Nine impenetrable particles of unequal masses

Point particles of masses 1, 1, 1, 1, 1, 1, 4, 4 and 1 keep that order in a hard box of length 1. H = −Σ(1/mᵢ)∂ᵢ², and ψ vanishes at every contact, so this is a billiard in a 9-simplex. Bound its ground energy E, in units of π².

Bounds are rounded outwards (lower ones down, upper ones up). Percentages come from the printed bounds.

Equal masses m are free fermions with E = 285/m, and adding mass lowers E, so 285/4 ≤ E ≤ 285.

Let s₀, …, s₉ be the gaps. Their product φ is positive, and its local energy Hφ/φ, whose minimum is a lower bound (Barta), is 2/(s₀s₁) + 2/(s₁s₂) + 2/(s₂s₃) + 2/(s₃s₄) + 2/(s₄s₅) + 2/(s₅s₆) + 1/(2s₆s₇) + 1/(2s₇s₈) + 2/(s₈s₉). Apply AM–GM with the weights (7, 5, 6, 6, 5, 6, 3, 3, 8)/49. The resulting monomial is least at s = (7, 12, 11, 12, 11, 11, 9, 6, 11, 8)/98, so π²E ≥ 8×49³/(5¹⁰·6²⁴·7¹⁴·8¹⁶·9⁹·11⁴⁴·12³⁰)^(1/49), or E ≥ 140.6.

Dropping the kinetic energy of every (k + 1)-th particle turns it into a wall that may stand anywhere. A block between walls costs e/length², and by Hölder the blocks together cost at least (Σ∛e)³. Unequal blocks are triangles and tetrahedra, certified by finite elements. Their e and all cube roots are rounded down.

k | frozen particles | blocks' masses and e | cost
1 | 1, 3, 5, 7, 9 | (1) 1; (1) 1; (1) 1; (4) 1/4 | (1 + 1 + 1 + 0.629)³ ≥ 47.79
1 | 2, 4, 6, 8 | (1) 1; (1) 1; (1) 1; (4) 1/4; (1) 1 | (1 + 1 + 1 + 0.629 + 1)³ ≥ 99.18
2 | 1, 4, 7 | (1, 1) 5; (1, 1) 5; (4, 1) 2.812 | (1.709 + 1.709 + 1.411)³ ≥ 112.6
2 | 2, 5, 8 | (1) 1; (1, 1) 5; (1, 4) 2.812; (1) 1 | (1 + 1.709 + 1.411 + 1)³ ≥ 134.2
2 | 3, 6, 9 | (1, 1) 5; (1, 1) 5; (4, 4) 5/4 | (1.709 + 1.709 + 1.077)³ ≥ 90.82
3 | 1, 5, 9 | (1, 1, 1) 14; (1, 4, 4) 6.327 | (2.410 + 1.849)³ ≥ 77.25
3 | 2, 6 | (1) 1; (1, 1, 1) 14; (4, 4, 1) 6.327 | (1 + 2.410 + 1.849)³ ≥ 145.4
3 | 3, 7 | (1, 1) 5; (1, 1, 1) 14; (4, 1) 2.812 | (1.709 + 2.410 + 1.411)³ ≥ 169.1
3 | 4, 8 | (1, 1, 1) 14; (1, 1, 4) 9.474; (1) 1 | (2.410 + 2.115 + 1)³ ≥ 168.6

Each particle moves in k of its k + 1 rows, so E ≥ 47.79 + 99.18 ≥ 146.9, E ≥ (112.6 + 134.2 + 90.82)/2 ≥ 168.8 and E ≥ (77.25 + 145.4 + 169.1 + 168.6)/3 ≥ 186.7. From above, try Πsᵃ, with a power a for each gap.

gap | adjacent Σ1/m | a | Σ(1/m)/(2a − 1) | mean s
s₀ | 1 | 5/4 | 2/3 | 3.5/37 = 0.095
s₁ | 1 + 1 = 2 | 3/2 | 1 | 4/37 = 0.108
s₂ | 1 + 1 = 2 | 3/2 | 1 | 4/37 = 0.108
s₃ | 1 + 1 = 2 | 3/2 | 1 | 4/37 = 0.108
s₄ | 1 + 1 = 2 | 3/2 | 1 | 4/37 = 0.108
s₅ | 1 + 1 = 2 | 3/2 | 1 | 4/37 = 0.108
s₆ | 1 + 1/4 = 5/4 | 5/4 | 5/6 | 3.5/37 = 0.095
s₇ | 1/4 + 1/4 = 1/2 | 1 | 1/2 | 3/37 = 0.081
s₈ | 1/4 + 1 = 5/4 | 5/4 | 5/6 | 3.5/37 = 0.095
s₉ | 1 | 5/4 | 2/3 | 3.5/37 = 0.095

With Σ(2a + 1) = 37 and the fourth column's sum, Dirichlet's integral gives π²E ≤ 36×35×(17/2)/4. A polynomial factor improves on it:

degree | terms | E ≤ | excess over 186.7 | time
0 | 1 | 271.3 | 45% | 7 ms
1 | 10 | 269.0 | 44% | 8 ms
2 | 55 | 247.6 | 33% | 10 ms
3 | 220 | 241.8 | 30% | 90 ms

So 186.7 ≤ E ≤ 241.8, where the lower bound is that of k = 3. The last trial state has the mean gaps (0.089, 0.112, 0.113, 0.113, 0.113, 0.112, 0.096, 0.072, 0.093, 0.087).